Uncertainty principles compared for a Coulomb-plus-quadratic potential in five dimensions

(a) A particle in five dimensions has H = −∇² + V with V = 2r² − 2/r (ħ²/2m = 1). E₀ is its lowest energy. Find which inequalities for the kinetic energy T bound E₀, and how well.
(b) As in (a), with V = 2r² − 16/r.

Bounds are rounded outwards (lower ones down, upper ones up). Gaps and percentages come from the rounded numbers as printed.

(a) The ground state has no node, so work among radial states. Here ∇²ψ = ψ″ + 4ψ′/r, with weight r⁴.

The radial field r^q has divergence (q + 4)r^(q − 1), so Cauchy–Schwarz gives 4T⟨r^(2q)⟩ ≥ (q + 4)²⟨r^(q − 1)⟩². The power means ⟨r^k⟩^(1/k) grow with k.

Hardy, q = −1. T ≥ (9/4)⟨1/r²⟩, so H ≥ U = 2r² − 2/r + 9/(4r²), and
  r²(U − 13/6) = 2r⁴ − 13r²/6 − 2r + 9/4 = (r − 9/10)²(2r² + 18r/5 + 4559/1800) + (289/1800)(r − 189/170)² ≥ 0
gives E₀ ≥ 13/6 > 2.166.

Coulomb, q = 0. With s = 1/⟨1/r⟩, T ≥ 4/s², while ⟨r²⟩ ≥ s² and ⟨1/r⟩ = 1/s. So ⟨H⟩ ≥ F = 2s² − 2/s + 4/s², and
  s²(F − 39/10) = 2s⁴ − 39s²/10 − 2s + 4 = 2(s² − 6/5)² + (9/10)(s − 10/9)² + 2/225 ≥ 0
gives E₀ ≥ 39/10 = 3.9.

Heisenberg, q = 1. With s = √⟨r²⟩, T ≥ 25/(4s²). But ⟨1/r⟩ ≥ 1/s points the wrong way for −2/r, so the minimum of 2s² − 2/s + 25/(4s²), about 5.525, is not shown to be a bound. Numerically it lies above E₀.

Sharing T. A share α holds off the attraction, as αT − 2⟨1/r⟩ ≥ −1/(4α) by q = 0, and the rest uses q = 1, with s = √⟨r²⟩ and T ≥ 25/(4s²). The best share is near 0.25. For α = 1/4 the rest is at least F = 2s² + 75/(16s²), and
  s²(F − 153/25) = 2s⁴ − 153s²/25 + 75/16 = 2(s² − 153/100)² + 57/10000 ≥ 0
gives E₀ ≥ −1 + 153/25 = 128/25 = 5.12.

Upper bound. The mean energy of any trial state is at least E₀. The state ψ = e^(−a²r²/2) has ⟨rⁿ⁺²⟩/⟨rⁿ⟩ = (n + 5)/(2a²) and ⟨r⟩ = 8/(3√π·a), and kinetic energy 5a²/2. So ⟨H⟩ = 5a²/2 + 5/a² − 8a/(3√π), which has a minimum near a = 1.27, and a = 5/4 gives E₀ ≤ 125/32 + 16/5 − 10/(3√π) < 5.226.

So 5.120 ≤ E₀ ≤ 5.226, a gap of 2.6% of the kinetic energy (4.06). Numerically (uncertified) E₀ ≈ 5.2055. On the same scale the lower bounds 2.166, 3.900 and 5.120 miss it by 75%, 32% and 2.1%, and the upper by 0.50%.

(b) Hardy, q = −1. T ≥ (9/4)⟨1/r²⟩, so H ≥ U = 2r² − 16/r + 9/(4r²), and
  r²(U + 57/2) = 2r⁴ + 57r²/2 − 16r + 9/4 = (256/9)(r − 9/32)² + 2r⁴ + r²/18 ≥ 0
gives E₀ ≥ −57/2 = −28.5.

Coulomb, q = 0. With s = 1/⟨1/r⟩, T ≥ 4/s², while ⟨r²⟩ ≥ s² and ⟨1/r⟩ = 1/s. So ⟨H⟩ ≥ F = 2s² − 16/s + 4/s², and
  s²(F + 78/5) = 2s⁴ + 78s²/5 − 16s + 4 = 2(s² − 1/4)² + (83/5)(s − 40/83)² + 13/664 ≥ 0
gives E₀ ≥ −78/5 = −15.6.

Heisenberg, q = 1. With s = √⟨r²⟩, T ≥ 25/(4s²). But ⟨1/r⟩ ≥ 1/s points the wrong way for −16/r, so the minimum of 2s² − 16/s + 25/(4s²), about −9.130, is not shown to be a bound. Numerically it lies above E₀.

Sharing T. A share α holds off the attraction, as αT − 16⟨1/r⟩ ≥ −16/α by q = 0, and the rest uses q = 1, with s = √⟨r²⟩ and T ≥ 25/(4s²). The best share is near 0.96. For α = 19/20 the rest is at least F = 2s² + 5/(16s²), and
  s²(F − 3/2) = 2s⁴ − 3s²/2 + 5/16 = 2(s² − 3/8)² + 1/32 ≥ 0
gives E₀ ≥ −320/19 + 3/2 = −583/38 > −15.343.

Upper bound. The state ψ = e^(−ar) has ⟨rⁿ⁺¹⟩/⟨rⁿ⟩ = (n + 5)/(2a), and kinetic energy a². So ⟨H⟩ = a² + 15/a² − 8a, which has a minimum near a = 4.20, and a = 17/4 gives E₀ ≤ 289/16 + 240/289 − 34 = −69855/4624 < −15.107.

A more flexible state does better. Take ψ = (1 − 9r/20)φ with φ = e^(−18r/5), so that ψ′/φ = 81r/50 − 81/20. Averaging over the normalized φ², ⟨rⁿ⁺¹⟩/⟨rⁿ⟩ = 5(n + 5)/36, so ⟨1/r⟩ = 9/5, ⟨r⟩ = 25/36, ⟨r²⟩ = 125/216, ⟨r³⟩ = 4375/7776 and ⟨r⁴⟩ = 21875/34992. Then
  norm = ⟨81r²/400 − 9r/10 + 1⟩ = 15/128 − 5/8 + 1 = 63/128
  kinetic = ⟨6561r²/2500 − 6561r/500 + 6561/400⟩ = 243/160 − 729/80 + 6561/400 = 7047/800
  potential = ⟨81r⁴/200 − 9r³/5 + 2r² − 81r/25 + 72/5 − 16/r⟩ = 875/3456 − 875/864 + 125/108 − 9/4 + 72/5 − 144/5 = −280837/17280
and E₀ ≤ (7047/800 − 280837/17280)/(63/128) < −15.123.

So −15.343 ≤ E₀ ≤ −15.123, a gap of 1.3% of the kinetic energy (17.6). Numerically (uncertified) E₀ ≈ −15.1260. On the same scale the lower bounds −28.500, −15.600 and −15.343 miss it by 76%, 2.7% and 1.2%, and the upper bounds −15.107 and −15.123 by 0.11% and 0.017%.